Grand potential of free fermions on the Cairo pentagonal lattice at T = 1/2

The infinite Cairo pentagonal lattice has sites A to F in each cell (r₁,r₂). The bonds are A–B, A–C, A–E(0,−1), B–C(1,0), B–D, B–F(0,−1), C–E, D–E, D–F, E–F(−1,0) and their translates, where a bare letter means cell 0. Spinless fermions hop with the one-particle matrix h, whose elements are −1 on every bond, with site energies 0 on A, C, D, F and 2 on B, E measured from the chemical potential. With Boltzmann's constant 1, bound W = 1/3 − T ln 2 − Ω, where Ω is the grand potential per site.

Bounds are rounded outwards (lower ones down, upper ones up), and the gaps between them come from the printed numbers. The factor by which the site weights grow is rounded up to a multiple of 1/2.

Over h's eigenvalues ε, Ω = ⟨ε⟩/2 − T⟨ln 2cosh(ε/2T)⟩. So W is the mean of g(x) = (1/2) ln cosh(√x) over the spectrum of x = h². As a sum of T ln(1 + x/ν²) over Matsubara frequencies ν, g has derivatives of alternating sign. The absolute entries of h map the site weights (3, 5, 3, 3, 5, 3) to (13, 22, 13, 13, 22, 13), at most 9/2 times as much, so x ≤ 81/4.

Summing the squares in a row of hᵏ gives the diagonal of h²ᵏ.
At A, C, D and F, h²: 3×1² = 3; h⁴: 3² + 2×2² + 8×1² = 25; h⁶: 2×10² + 5² + 4² + 2×2² + 18×1² = 267; h⁸: 2×28² + 25² + 2×12² + 4×10² + 2×8² + 6² + 2×3² + 5×2² + 16×1² = 3099.
At B and E, h²: 2² + 4×1² = 8; h⁴: 8² + 4×2² + 8×1² = 88; h⁶: 24² + 4×10² + 4×3² + 16×1² = 1028; h⁸: 88² + 4×28² + 4×17² + 4×8² + 4×3² + 12×2² + 12×1² = 12388.

For k = 0, 1, …, the moments mₖ = ⟨xᵏ⟩ begin 1, 14/3, 46, 1562/3, 18586/3, 226814/3, 936878, 35192402/3. The means of (81/4 − x)xᵏ begin 187/12, 97/2, 2465/6, 26089/6, 299105/6, 1188233/2.

A Gauss, Radau or Lobatto rule replaces the spectrum by a few weighted nodes with the same moments up to order K, fixing none, one or both ends of x's range as nodes. The others are the roots of a polynomial that is orthogonal under the weight which vanishes at those ends. The rule integrates a Hermite interpolant of g, whose remainder has one sign, so rules with a node at 0 give lower bounds and the others upper bounds.
K = 1: Lobatto gives (187/243) g(0) + (56/243) g(81/4), so W ≥ 0.438.
   Gauss gives g(14/3), so W ≤ 0.741.
K = 2: Radau gives (109/207) g(0) + (98/207) g(69/7), so W ≥ 0.579.
   Radau gives 0.9093 g(582/187) + 0.09070 g(81/4) ≈ 0.500 + 0.173, so W ≤ 0.673.
K = 3: Lobatto gives 0.4868 g(0) + 0.4861 g(2465/291) + 0.02712 g(81/4) ≈ 0 + 0.5396 + 0.0516, so W ≥ 0.591.
   Gauss, from the roots of 109x² − 1377x + 1412, gives 0.6589 g(1.126) + 0.34108 g(11.507) ≈ 0.1585 + 0.4605, so W ≤ 0.619.
K = 4: Radau, from the roots of 353x² − 5581x + 15628, gives 0.3725 g(0) + 0.3482 g(3.637) + 0.27933 g(12.173) ≈ 0 + 0.2151 + 0.3906, so W ≥ 0.6057.
   Radau, from the roots of 291593x² − 3444013x + 3031348, gives 0.6319 g(0.9579) + 0.36106 g(10.853) + 0.007048 g(81/4) ≈ 0.1320 + 0.4699 + 0.0134, so W ≤ 0.6153.
K = 5: Lobatto, from the roots of 757837x² − 11365085x + 28328952, gives 0.3514 g(0) + 0.348685 g(3.15738) + 0.298084 g(11.8394) + 0.001808 g(81/4) ≈ 0 + 0.19386 + 0.40967 + 0.00344, so W ≥ 0.6069.
   Gauss, from the roots of 17464x³ − 333837x² + 1502441x − 747812, gives 0.5351 g(0.5671) + 0.22444 g(6.034) + 0.24043 g(12.515) ≈ 0.0696 + 0.1987 + 0.3421, so W ≤ 0.6104.

Gaps are relative to the last row's midpoint, W ≈ 0.609, and some odd K are skipped.
K | W ≥ | W ≤ | gap/W
6 | 0.6086 | 0.6100 | 0.23%
7 | 0.60885 | 0.60935 | 0.082%
8 | 0.60907 | 0.60928 | 0.034%
10 | 0.609127 | 0.609158 | 0.0051%
12 | 0.6091366 | 0.6091416 | 0.00082%
14 | 0.60913827 | 0.60913907 | 0.00013%
15 | 0.60913838 | 0.60913873 | 5.7×10⁻⁵%
These rules and 20 exact moments took 0.2 s. The high-temperature series begins 7/6 − 23/12 + 781/135 − 157981/7560 ≈ −15.86, with growing terms. At K = 8, knowing only x ≤ 81/2 gives W ≤ 0.60931, and having no ceiling W ≤ 0.60935, which multiply the gap by 1.1 and 1.3.

Now reverse the hopping's sign on the A–C bonds.
At A and C, h²: 3×1² = 3; h⁴: 3² + 2×2² + 8×1² = 25; h⁶: 2×10² + 5² + 4² + 4×3² + 2×2² + 14×1² = 299.
At B and E, h²: 2² + 4×1² = 8; h⁴: 8² + 4×2² + 8×1² = 88; h⁶: 24² + 4×10² + 2×5² + 4×3² + 14×1² = 1076.
At D and F, h²: 3×1² = 3; h⁴: 3² + 2×2² + 8×1² = 25; h⁶: 2×10² + 5² + 4² + 2×3² + 2×2² + 16×1² = 283.
The moments become 1, 14/3, 46, 1658/3, 21658/3, 98698, …, first differing at m₃. With the same K for both models, it takes K = 5 to prove that this lowers Ω, by W ≥ 0.6151 against the old bound, W ≤ 0.6104.